Is there a gap in a qutrit chain with the moves 10 ↔ 20 and 11 ↔ 12 ↔ 21?

Each site of an infinite chain has the states |0⟩, |1⟩, |2⟩, and H = Σhᵢ, where hᵢ acts on 2 consecutive sites as P₁ + P₂ + 2P₃, with orthogonal projectors on
P₁: 2|10⟩ − 3|20⟩
P₂: 2|11⟩ − |12⟩ + 2|21⟩
P₃: the span of |01⟩, |02⟩, |22⟩
Bound Δ, the infimum of the positive spectrum over all finite defects and domain walls between zero-energy states.

All bounds are rounded outwards (lower ones down, upper ones up). The percentage width comes from the printed bounds, as does the percentage after “at least”, which is rounded down.

The moves conserve the count N(1) + N(2). Up to period 3, the repeating pattern on which no term acts is 0.

Upper bounds. H maps a finite defect in such patterns only to other shapes and positions of it, and any positive level among these is at least Δ. A search of hundreds of defects for low levels gave these examples:
- …000 101 000…, …000 201 000…, …000 102 000… and …000 202 000… form a closed class, which stays in place. On it 13H = [[60,−6,−6,0], [−6,65,0,−6], [−6,0,65,−6], [0,−6,−6,70]]. Here the lowest level is 4.
- …000 11 000…, …000 12 000…, …000 21 000… and …000 22 000… form a closed class, which stays in place. On it 117H = [[322,−80,52,0], [−80,328,−26,0], [52,−26,322,−54], [0,0,−54,549]]. Here the lowest level is at most 2.037.
- …000 1 000… and …000 2 000… form a closed class, which stays in place. On it 13H = [[30,−6], [−6,35]]. Here the lowest level is 2.

On 3 sites, h₁+h₂ splits the strings on which it acts into connected classes:
001 (and 1 more with this spectrum): 2
010 020 (and 2 more with this spectrum): [[30,−6], [−6,35]]/13, eigenvalues 2, 3
011 012 021: [[22,−2,4], [−2,19,−2], [4,−2,22]]/9, eigenvalues 2 (×2), 3
022 (and 1 more with this spectrum): 4
100 200: [[4,−6], [−6,9]]/13, eigenvalues 0, 1
110 120 210 220: [[88,−80,52,0], [−80,94,−26,0], [52,−26,88,−54], [0,0,−54,315]]/117, characteristic polynomial 1521x⁴ − 7605x³ + 10738x² − 3900x + 128, eigenvalues 0.0364, 0.496, 1.66, 2.81
111 112 121 122 211 212 221: [[8,−2,2,0,4,0,0], [−2,5,−2,−2,0,4,0], [2,−2,5,0,−2,0,0], [0,−2,0,19,0,−2,0], [4,0,−2,0,8,−2,4], [0,4,0,−2,−2,5,−2], [0,0,0,0,4,−2,22]]/9, eigenvalues 0, 0.162, 0.741, 0.949, 1.34, …

A short certificate, checked exactly, is M = 0.1{h₁,h₂} + 0.48{h₂,h₃} + 0.42{h₃,h₄} + 0.5{h₁,h₃} + 0.5{h₂,h₄} + {h₁,h₄} + ΣᵢΣ_P aᵢ(P) g(P) Pᵢ ≥ 0, where h = Σg(P) P:
projector | g | a₁, a₂, a₃, a₄ | g − Σa
P₁ | 1 | 0.01, 0.2, 0.4, 0.03 | 0.36
P₂ | 1 | 0.05, 0.32, 0.3, −0.03 | 0.36
P₃ | 2 | 0.4, 0.75, 0.4, 0.09 | 0.36
The anticommutators have total weight 1 at each distance up to 3, as in H², and farther terms commute and have products ≥ 0. So the translates of M add up to at most H² − 0.36H, and Δ ≥ 0.36.

Lower bounds. Let εₘ be the least nonzero level of m consecutive terms with open ends. Terms more than 1 apart commute, so their products are ≥ 0, and ‖h‖ ≤ 2. Squaring the block and adding its translates, as Knabe did, then gives Δ ≥ (mεₘ − 2)/(m − 1), which no length below makes positive. More flexibly, a semidefinite program makes Σᵢⱼhᵢhⱼ/(m − |i − j|) − γΣhᵢ/m + Y⊗1 − 1⊗Y ≥ 0 on the block, where Y acts on the excited states of m − 1 terms, within each class of strings that they connect. Over all translates Y cancels and only distant products are missing, so H² ≥ γH and Δ ≥ γ.
m | largest matrix | εₘ ≥ | in the class of | unknowns in Y | γ | seconds
2 | 7 | 0.0363 | 110 | 5 | fails (≈ −0.66) | 0.03
3 | 15 | 0.0363 | 1100 | 51 | 0.479 | 0.1
4 | 31 | 0.0363 | 11000 | 288 | 0.802 | 0.3
5 | 63 | 0.0363 | 110000 | 1400 | 1.09 | 2
6 | 127 | 0.0363 | 1100000 | 6830 | 1.34 | 82
7 | 255 | 0.0363 | 11000000 | – | not run | 0.3

What mattered at m = 5. Each version of that inequality is limited by a worst block state (uncertified), whose products at distance 0, 1, … add up to about the best γ, in units of its energy. With Y = 0 it has 42, 58, ≈0, ≈0, ≈0% of its energy on successive terms, whereas Y forces equal shares.
version | % of its energy in the leading parts of h | products by distance | γ
Y = 0 | P₁: 59, P₃: 21, P₂: 20 | 1.214, −1.467, ≈0, ≈0, ≈0 | none
no products beyond distance 1 | P₂: 79, P₃: 21 | 1.211, −0.938 | 0.272
full | P₂: 87, P₃: 13 | 1.133, −0.695, 0.258, 0.221, 0.175 | 1.09

So 1.34 ≤ Δ ≤ 2, a width of 33% of the upper bound. The level ε₇ ≤ 0.0364, with 41, 59, ≈0, ≈0, ≈0, ≈0, ≈0% of its energy on successive terms, lies at least 97% below Δ: the ends put it inside the bulk gap.